The vorticity at which a superconducting ring nucleates in a non-uniform field

The linearized Ginzburg–Landau operator H = (−i∇ − A)² − 16r² acts on the continuum ring 1/2 < r < 1, with ∂ψ/∂r = 0 at r = 1/2 and ∂ψ/∂r = −2ψ at r = 1. The field is B = 4 − 8r², in the hole too, plus a line of 0.25 flux quanta at the centre, so A_φ = 0.25/r + 2r − 2r³. Which angular factor e^(imφ) has the lowest level E, and what is E?

Bounds are rounded outwards (lower ones down, upper ones up). Gaps come from the printed numbers.

The enclosed flux is Φ = 0.25 + 2r² − 2r⁴ quanta, and sector m has the potential (m − Φ)²/r² − 16r². Since 0.25 ≤ Φ ≤ 0.75, any m < 0 or m > 1 has a higher potential everywhere than the nearer of those two, and can't be lowest. Put r = 1/2 + ½x and call the radial function f(x). For f > 0 obeying the boundary conditions, a sector's lowest level lies within the range of Hf/f (Barta). When its numerator and denominator are expanded in x^j(1 − x)^(n − j), with n the larger degree, Hf/f is a weighted mean of the ratios of their coefficients. Numerical solutions suggest separating the sectors at −4.8.

m = 1: Hf = [−(64 + 128x + 64x²)f″ − (64 + 64x)f′ − (55 + 280x + 356x² + 248x³ + 86x⁴ − 8x⁵ − 20x⁶ − 8x⁷ − x⁸)f]/(16 + 32x + 16x²), with f′(1) = −f(1) and f′(0) = 0.
  f = 14 + 3x² − 6x³ − x⁴ + x⁵, f′ = 6x − 18x² − 4x³ + 5x⁴,
  Hf/f = (−1154 − 2768x + 611x² − 14x³ − 2393x⁴ + 129x⁵ + 1586x⁶ + 544x⁷ − 136x⁸ − 190x⁹ − 57x¹⁰ + 6x¹¹ + 7x¹² + x¹³)/(224 + 448x + 272x² − 160x⁴ − 112x⁵ + 16x⁶ + 16x⁷).
The ratios are −1154/224 ≈ −5.15, −17770/3360 ≈ −5.29, −122617/23120 ≈ −5.30, −506025/96624 ≈ −5.24, −1402998/273520 ≈ −5.13, −2776581/553376 ≈ −5.02, −4056100/822320 ≈ −4.93, −4444308/907552 ≈ −4.90, −3656560/742768 ≈ −4.92, −2226268/444480 ≈ −5.01, −969444/188672 ≈ −5.14, −283460/53680 ≈ −5.28, −49368/9152 ≈ −5.39, −3828/704 ≈ −5.44, all below −4.8.

m = 0: Hf = [−(64 + 128x + 64x²)f″ − (64 + 64x)f′ − (39 + 216x + 388x² + 312x³ + 102x⁴ − 8x⁵ − 20x⁶ − 8x⁷ − x⁸)f]/(16 + 32x + 16x²).
  f = 11 + 3x² − 4x³ − 2x⁴ + x⁵, f′ = 6x − 12x² − 8x³ + 5x⁴,
  Hf/f = (−813 − 1992x + 223x² + 684x³ − 2176x⁴ − 503x⁵ + 1722x⁶ + 756x⁷ − 69x⁸ − 174x⁹ − 61x¹⁰ + 6x¹² + x¹³)/(176 + 352x + 224x² + 32x³ − 112x⁴ − 112x⁵ + 16x⁷).
The ratios are −813/176 ≈ −4.619, −12561/2640 ≈ −4.758, −87095/18176 ≈ −4.792, −360853/76064 ≈ −4.744, −1002606/215808 ≈ −4.646, −1984883/438032 ≈ −4.531, −2897740/653632 ≈ −4.433, −3173108/724944 ≈ −4.377, −2610316/596560 ≈ −4.376, −1588400/359008 ≈ −4.424, −688892/153216 ≈ −4.496, −198676/43792 ≈ −4.537, −33416/7488 ≈ −4.463, −2396/576 ≈ −4.160, all above −4.8.

So the ground state has m = 1. Polynomials fitted to flatten Hf/f about the numerical energies, checked exactly, for it and for m = 0, which lies about 0.637 higher:
degree | E ≥ | E ≤ | m = 0 level ≥ | ≤ | E's gap/splitting | seconds
3 | −5.5 | −4.1 | −4.9 | −3.7 | 2.2 | 0.009
4 | −5.35 | −4.92 | −4.80 | −4.18 | 0.68 | 0.02
6 | −5.149 | −5.135 | −4.5081 | −4.5031 | 0.022 | 0.02
8 | −5.1430 | −5.1419 | −4.50592 | −4.50509 | 0.0017 | 0.03
11 | −5.1424309 | −5.1424243 | −4.5055085 | −4.5055052 | 1.0e-5 | 0.04
15 | −5.1424276608 | −5.1424276526 | −4.5055068612 | −4.5055068589 | 1.3e-8 | 0.08

The candidate sectors' lowest levels are about −4.5055 (m = 0) and −5.1424 (m = 1).

The lowest sector as B is scaled, with the flux line fixed:
factor | m | lower | upper
0.3 | 0 | −5.1034 | −5.1033
0.55 | 0 | −4.9289 | −4.9288
0.85 | 1 | −5.0606 | −5.0605
1 | 1 | −5.1425 | −5.1424
1.1 | 1 | −5.1883 | −5.1882
So E is lower at factor 0.85 than at 0.55, although the field is stronger.